Ground state of 13 particles with the inverse-cube repulsion 1/r³ on a spherical cap

13 identical classical particles lie on the part z ≥ −1/2 of the sphere ρ² + z² = 1 (ρ is the distance from the z axis). Each of the 78 pairs adds v = 1/r³, with r the straight-line distance. Enclose the lowest energy E₀ over all configurations.

Bounds, including the cost of any other n, are rounded outwards (lower ones down, upper ones up). Gaps come from the printed bounds.

The tangent in r² at r = 1.47 gives v ≥ 0.78702 − 0.21853r² (rounded outwards). All points lie in a ball of squared radius 1, so Σ_pairs r² ≤ 169, and E₀ ≥ 24.4. A regular 13-gon at ρ = 1 has the distances 0.479, 0.929, 1.326, 1.646, 1.87, 1.985. Unrounded, they give v = 9.12, 1.25, 0.429, 0.224, 0.153, 0.128, so E₀ ≤ 147.

The best of 600 numerical descents (point group C6v), with its particles grouped by place on the meridian, and with distances and energies from the unrounded positions:
particles | ρ | z | azimuths φ (°) | nearest r | Σv within
1 | 0 | 1 | – | 1.074 | 0
6 | 0.906 | 0.424 | 0 60 120 180 240 300 | 0.906 | 10.1325
6 | 0.866 | −0.5 | 30 90 150 210 270 330 | 0.866 | 11.5927
Pairs between rows add 4.8496 (1 with 2), 1.1547 (1 with 3), 15.7282 (2 with 3). The total, verified and rounded up, gives E₀ ≤ 43.458.

Let K(x, x′) = Σ_m K_m(s, s′) cos m(φ − φ′), s being the place on the meridian. If each K_m is a positive semidefinite form in a few functions of s, then Σ_ij K, with i = j included, is a sum of squares. Subtracting it and sharing the one-body terms among the pairs gives E₀ ≥ 78 min [v − 2K(x, x′) + W(x) + W(x′)] with W = −K(x, x)/12. With functions adapted to the trial configuration above, a semidefinite program picks K at sampled positions, and the minimum is then bounded rigorously on small cells that cover all positions. Its dual, the relaxed optimum, is a pair distribution that no configuration need have. The table gives its (uncertified) particle count and mean z in zones cut midway between the rows above. Gaps are relative to 13a|v′(a)| = 52.4, with a = 0.906 the median nearest distance.
functions for m = 0, 1, … | relaxed optimum | lower bound | gap | seconds
3 2 1 | 0.92 at 0.99, 3.88 at 0.58, 8.2 at −0.41 | 31.5 | 23% | 5.2
4 3 2 1 | 0.59 at 0.89, 5.55 at 0.54, 6.86 at −0.48 | 38.75 | 9.0% | 5.5
6 4 4 3 2 1 | 1.32 at 0.95, 6.05 at 0.38, 5.63 at −0.5 | 43.073 | 0.73% | 7.1
8 6 5 5 4 3 3 2 1 | 1.35 at 0.94, 6.01 at 0.39, 5.64 at −0.5 | 43.354 | 0.20% | 7.0
10 9 8 7 7 6 5 4 4 3 2 1 | 1.16 at 0.97, 5.97 at 0.41, 5.87 at −0.5 | 43.431 | 0.052% | 12

A harmonic costs nothing on a thin ring where its own sum vanishes. On the trial's first row of 6, the unrounded angles give Σ_ij cos m(φ − φ′) = 0, 0, 0, 0, 0, 36, 0, 0, 0, 0, 0 for m = 1 to 11. Most of the best kernel's gap of 0.027 is lost in passing from sampled positions to whole cells.

The number n of particles with z > cos(3π/16) ≈ 0.831 is 1 in the trial and 1.16 in the best kernel's relaxed optimum. Once n is fixed, pairs with two, one or no particles there can have separate minima. For n = 1 a new kernel gives 12 × 0.55373 + 66 × 0.557529 ≥ 43.441. One more kernel is made for n = 0 and one for n = 2 to 13 together (38 s in all), and each n takes the best bound from any kernel, the earlier ones included:
n | E, at least
0 | 43.921
1 | 43.441
2 | 43.519
3 | 43.772
4 to 13 | 44.007
Every ground state thus has n = 1, and any other n costs at least 0.061 more. In all, 43.441 ≤ E₀ ≤ 43.458, a gap of 0.032% against the tangent's 36%.